Ground-state bootstrap of a soft mode with two components

On the whole of ℝ², with ħ = 1, H = ½(p_x² + p_y²) + V and
  V = (x² + y²) − 0.1(x² + y²)² − 0.5x²y² + 0.25(x² + y²)³ + 0.5(x³ − 3xy²).
Bound the ground energy E₀ on both sides.

Bounds, including derived ones, are rounded outwards (lower ones down, upper ones up). Widths, growth factors and percentages come from the printed numbers, and keep two significant digits.

Expanded, V = 0.25x⁶ + 0.75x⁴y² + 0.75x²y⁴ + 0.25y⁶ − 0.1x⁴ − 0.7x²y² − 0.1y⁴ + 0.5x³ − 1.5xy² + x² + y². The ground state is invariant under y → −y. The partial derivatives of V are
  V_x = 1.5x⁵ + 3x³y² + 1.5xy⁴ − 0.4x³ − 1.4xy² + 1.5x² − 1.5y² + 2x
  V_y = 1.5x⁴y + 3x²y³ + 1.5y⁵ − 1.4x²y − 0.4y³ − 3xy + 2y
Stationarity, ⟨[H, O]⟩ = 0, gives
  O = xp_x: ⟨p_x²⟩ = 1.5⟨x⁶⟩ + 3⟨x⁴y²⟩ + 1.5⟨x²y⁴⟩ − 0.4⟨x⁴⟩ − 1.4⟨x²y²⟩ + 1.5⟨x³⟩ − 1.5⟨xy²⟩ + 2⟨x²⟩
  O = yp_y: ⟨p_y²⟩ = 1.5⟨x⁴y²⟩ + 3⟨x²y⁴⟩ + 1.5⟨y⁶⟩ − 1.4⟨x²y²⟩ − 0.4⟨y⁴⟩ − 3⟨xy²⟩ + 2⟨y²⟩
  O = p_x: 1.5⟨x⁵⟩ + 3⟨x³y²⟩ + 1.5⟨xy⁴⟩ − 0.4⟨x³⟩ − 1.4⟨xy²⟩ + 1.5⟨x²⟩ − 1.5⟨y²⟩ + 2⟨x⟩ = 0
So E₀ = ⟨ε⟩, with ε = x⁶ + 3x⁴y² + 3x²y⁴ + y⁶ − 0.3x⁴ − 2.1x²y² − 0.3y⁴ + 1.25x³ − 3.75xy² + 2x² + 2y².

Every state has ⟨O†O⟩ ≥ 0, and the ground state also has ⟨O†[H, O]⟩ ≥ 0, as O cannot lower its energy. For O = ∂_x + W, with a polynomial W, these are ⟨P⟩ ≥ 0 and ⟨N⟩ ≥ 0, where
  P = xV_x + W² − W_x, N = ½V_xx − 2WV_x + 0.5|∇W|², and likewise in the other variables.

From below:
  O = ∂_x + 1.5x + 0.28x² − 0.3y² + 0.25x³ + 0.11xy²: P₁ = 1.5625x⁶ + 3.055x⁴y² + 1.5121x²y⁴ + 0.14x⁵ − 0.0884x³y² − 0.066xy⁴ + 0.4284x⁴ − 1.238x²y² + 0.09y⁴ + 2.34x³ − 2.4xy² + 3.5x² − 0.11y² − 0.56x − 1.5
  O = ∂_y + 1.5y − 0.57xy + 0.11x²y + 0.25y³: P₂ = 1.5121x⁴y² + 3.055x²y⁴ + 1.5625y⁶ − 0.1254x³y² − 0.285xy⁴ − 0.7451x²y² + 0.35y⁴ − 4.71xy² − 0.11x² + 3.5y² + 0.57x − 1.5
  ε − 0.5P₁ − 0.5P₂ = 0.21875x⁶ + 0.71645x⁴y² + 0.71645x²y⁴ + 0.21875y⁶ − 0.07x⁵ + 0.1069x³y² + 0.1755xy⁴ − 0.5142x⁴ − 1.10845x²y² − 0.52y⁴ + 0.08x³ − 0.195xy² + 0.305x² + 0.305y² − 0.005x + 1.5
This equals 1.48 + Σ vᵀGv, where the positive pivots of G's Gaussian elimination show that it is a sum of squares:
  v = (xy², x³, y², x², x, 1), G = [0.27245, 0.231225, 0.03345, −0.022, −0.294, −0.0046; 0.231225, 0.21875, 0.02065, −0.035, −0.268, 0.0048; 0.03345, 0.02065, 0.016, 0.009675, −0.0282, −0.014; −0.022, −0.035, 0.009675, 0.0218, 0.0352, −0.0154; −0.294, −0.268, −0.0282, 0.0352, 0.3358, −0.0025; −0.0046, 0.0048, −0.014, −0.0154, −0.0025, 0.02], pivots ≈ 0.27, 0.023, 0.0092, 0.0032, 1.7×10⁻⁴, 0.0032
  v = (y³, x²y, xy, y), G = [0.21875, 0.222, 0.0543, −0.268; 0.222, 0.254, 0.0548, −0.28; 0.0543, 0.0548, 0.0202, −0.0647; −0.268, −0.28, −0.0647, 0.333], pivots ≈ 0.22, 0.029, 0.0067, 0.0020
Hence E₀ ≥ 1.48.

From above:
  O = ∂_x + 3x + 0.1y² − 0.1xy²: N₃ = 0.3x⁶y² + 0.6x⁴y⁴ + 0.3x²y⁶ − 0.3x⁵y² − 0.6x³y⁴ − 0.3xy⁶ − 9x⁶ − 18.08x⁴y² − 9.28x²y⁴ + 0.38x³y² − 0.02xy⁴ + 6.15x⁴ + 13.02x²y² + 1.055y⁴ − 9x³ + 8.56xy² − 12.6x² − 0.98y² + 1.5x + 5.5
  O = ∂_y + 2.9y − 0.1xy + 0.1x²y: N₄ = −0.3x⁶y² − 0.6x⁴y⁴ − 0.3x²y⁶ + 0.3x⁵y² + 0.6x³y⁴ + 0.3xy⁶ − 8.42x⁴y² − 17.32x²y⁴ − 8.7y⁶ + 0.32x³y² − 0.08xy⁴ + 0.755x⁴ + 11.64x²y² + 6.07y⁴ − 0.01x³ + 17.78xy² − 0.405x² − 12.195y² − 1.79x + 5.205
  −ε − 0.2N₃ − 0.2N₄ = 0.8x⁶ + 2.3x⁴y² + 2.32x²y⁴ + 0.74y⁶ − 0.14x³y² + 0.02xy⁴ − 1.081x⁴ − 2.832x²y² − 1.125y⁴ + 0.552x³ − 1.518xy² + 0.601x² + 0.635y² + 0.058x − 2.141
This equals −2.54 + Σ vᵀGv:
  v = (xy², x³, x², x, 1), G = [2.32, 1.15, −0.07, −1.7455, −0.385; 1.15, 0.8, 0, −1.02, −0.154; −0.07, 0, 0.959, 0.43, −0.51; −1.7455, −1.02, 0.43, 1.621, 0.029; −0.385, −0.154, −0.51, 0.029, 0.399], pivots ≈ 2.3, 0.23, 0.95, 0.035, 0.032
  v = (y³, xy, y), G = [0.74, 0.01, −0.5625; 0.01, 0.659, −0.374; −0.5625, −0.374, 0.635], pivots ≈ 0.74, 0.66, 0.0037
Hence E₀ ≤ 2.54.

Give weight 1 to x and y and weight 3 to each momentum. Both conditions, for all O up to a total weight, and stationarity, for products of two such O, form a semidefinite program in the moments. Its least and greatest ⟨H⟩ bound E₀, and its duals are checked exactly. The width between the bounds is relative to the zero-point energy, E₀ − min V ≈ 1.57.

constraints | free moments | lower | upper | width | seconds
⟨V⟩ with position moments only | 15 | −0.0001 | none | — | 0.02
weight 3, without ⟨O†[H, O]⟩ ≥ 0 | 14 | 1.496 | none | — | 0.03
weight 3 (12 operators) | 19 | 1.496 | 2.03 | 0.34 | 0.05
weight 4 (21 operators) | 34 | 1.548 | 1.601 | 0.034 | 0.1
weight 5 (33 operators) | 52 | 1.56573 | 1.5688 | 0.0020 | 0.4
weight 6 (51 operators) | 70 | 1.566320 | 1.56645 | 8.3×10⁻⁵ | 1
weight 7 (75 operators) | 97 | 1.56634658 | 1.56634687 | 1.8×10⁻⁷ | 4

Trial states give E₀ ≤ 1.582 (Hartree product) and E₀ ≤ 1.56634664 (44 oscillator states a variable). The bootstrap's upper bound passes the first at weight 5.

With constraints left out at weight 5, each bound's distance from the opposite end of the best interval, [1.56634658, 1.56634664], grows by the factor in brackets:

restriction | lower | upper
no O above weight 3 mixes variables | 1.546 (×33) | 1.662 (×39)
⟨O†O⟩ only without momenta | 1.08 (×790) | 1.78 (×87)
⟨O†[H, O]⟩ ≥ 0 only to weight 4, stationarity kept | 1.56561 (×1.2) | 1.581 (×6.0)
⟨O†O⟩ only to weight 4 | 1.550 (×27) | 1.598 (×13)
no O of weight 5 acts on y | 1.554 (×20) | 1.593 (×11)

The same constraints bound other means. The further columns are uncertified.

mean of | certified at weight 5 | a loose optimum at weight 3, without ⟨O†[H, O]⟩ ≥ 0 | Hartree product state
x | [0.0023, 0.0049] | 0.0077 | 0.012
x² | [0.2755, 0.2774] | 0.30 | 0.27
y² | [0.2761, 0.2782] | 0.30 | 0.27
x²y² | [0.07200, 0.07299] | 0.088 | 0.073
x⁴ | [0.2102, 0.2125] | 0.25 | 0.20
p_x² | [0.9329, 0.9360] | 0.88 | 0.94

The variance of x is at least 0.275, so the dipole sum rule makes its polarizability at least 4 × 0.275² ≥ 0.302. A Gaussian with variances 0.26 and 0.26 gives E₀ ≤ 1.6046, above the best upper bound by 2.4% of the zero-point energy. The harmonic approximation min V + ½Σω, with min V ≈ 0 and ω ≈ 1.41, 1.41, gives 1.41, which is provably too low.